Closed-walk bounds for the Γ-matrix Kitaev model on the bond-decorated diamond lattice

Spins 3/2, each with five anticommuting Hermitian matrices Γ that square to 1, sit on the infinite diamond lattice with an extra site on every bond. Its 3D cell has six sites (A1, A2, B1 to B4), and B4(1,0,0) is B4 shifted by (1,0,0) cells. Each cell's eight bonds are equivalent, with K = 1: A1–B1, A1–B2, A1–B3, A1–B4(1,0,0), A2–B1, A2–B2(0,−1,0), A2–B3(0,0,1), A2–B4.
A site uses a different Γ for each of its bonds in H = Σ K ΓᵢΓⱼ. Bound the ground-state energy per site, e, without assuming a flux sector.

Bounds are rounded outwards (lower ones down, upper ones up), and any percentage after “over” down. Gaps come from the printed bounds.

Kitaev's mapping turns H into free Majorana fermions with conserved bond signs uᵢⱼ = −uⱼᵢ = ±1. For the best signs, e = −⟨|ε|⟩/2, averaged over the eigenvalues ε of Mᵢⱼ = iKuᵢⱼ. Row sums show |ε| ≤ 4. The moments μₙ = ⟨εⁿ⟩ count closed walks, and odd loops cancel against their reverses. Let w₁, w₂ be the mean product of iu around these loops, from −1 (π flux) to 1:
w₁: A1–B1–A2–B3(0,0,1)–A1(0,0,1)–B2(0,0,1)–A2(0,1,1)–B1(0,1,1)–A1(0,1,1)–B3(0,1,1)–A2(0,1,0)–B2, four dodecagons a cell
w₂: A1–B1–A2–B3(0,0,1)–A1(0,0,1)–B4(1,0,1)–A2(1,0,1)–B1(1,0,1)–A1(1,0,1)–B2(1,0,1)–A2(1,1,1)–B4(1,1,1)–A1(0,1,1)–B3(0,1,1)–A2(0,1,0)–B2, six 16-site loops a cell
With ΣK² = 4 at A1 and 2 at B1,
  μ₂ = 8/3
  μ₄ = 40/3
  μ₆ = 224/3
  μ₈ = 1336/3
  μ₁₀ = 8288/3
  μ₁₂ = 52816/3 + 16w₁
  μ₁₄ = 343232/3 + 448w₁
  μ₁₆ = 2264152/3 + 7552w₁ + 32w₂

Per cell, M maps the amplitudes of four B sites onto only two A sites, so 1/3 of the modes are zero in every sector. Leaving those out makes μ₀ = 2/3. Cauchy–Schwarz gives e ≥ −√(μ₀μ₂)/2 ≥ −0.6667. An even polynomial that touches t = |ε| from above at 3/2 and 5/2 uses more:
  17775 + 15244t² − 1328t⁴ + 64t⁶ − 30720t = (2t − 3)²(2t − 5)²(79 + 32t + 4t²) ≥ 0.
Averaging gives 30720⟨|ε|⟩ ≤ 118718/3 for any flux. So e ≥ −59359/92160 > −0.6441.

For a trial sector, take u = 1 along each bond as listed, but −1 on A1–B2 and A2–B4, repeated by (1,0,0), (1,−1,1) and (0,1,1). Then w₁ = −1 and w₂ = 1, and this sector has μ₄ = 40/3 and μ₆ = 224/3. Hölder's inequality gives e ≤ −√(μ₂³/μ₄)/2 ≤ −0.5962, and polynomials under |ε| of degree 8, 12, 16, 20 and 32 give −0.6325, −0.6409, −0.6419, −0.6419 and −0.6419. An uncertified band sum is −0.6420.

Any even polynomial above |ε| on [0, 4] bounds e from below once every loop is given its worst flux. A linear program picks one of each degree, and Sturm's theorem checks it. The last two columns describe the uncertified optimum, and unlike the others use that two loops' signs can fix a third's.
degree | loop types | e ≥ | relative gap to −0.6419 | touches at t | w₁, w₂
2 | 0 | −0.6667 | 3.9% | 2.0 | –
4 | 0 | −0.6571 | 2.4% | 1.9, 4.0 | –
6 | 0 | −0.6440 | 0.33% | 1.4, 2.4 | –
8 | 0 | −0.6434 | 0.23% | 1.4, 2.4, 4.0 | –
10 | 0 | −0.6421 | 0.031% | 1.2, 2.0, 2.6 | –
12 | 1 | −0.6421 | 0.031% | 1.2, 2.0, 2.6, 4.0 | −1
14 | 1 | −0.6420 | 0.016% | 1.1, 1.8, 2.2, 2.6 | −1
16 | 2 | −0.6420 | 0.016% | 1.1, 1.8, 2.2, 2.6 | −1, 1
18 | 2 | −0.6420 | 0.016% | 1.1, 1.7, 2.0, 2.3, 2.6 | −1, 1
20 | 5 | −0.6420 | 0.016% | 1.1, 1.6, 1.7, 1.9, 2.0, 2.2, 2.3, 2.6 | −1, 1

The best lower bound is the table's entry for degree 14, from a separate polynomial that isn't printed. So −0.6420 ≤ e ≤ −0.6419. At degree 20, and using that two loops' signs can fix a third's, w₁ ≥ −0.15 would force e ≥ −0.6418, so over 57% of those dodecagons have π flux.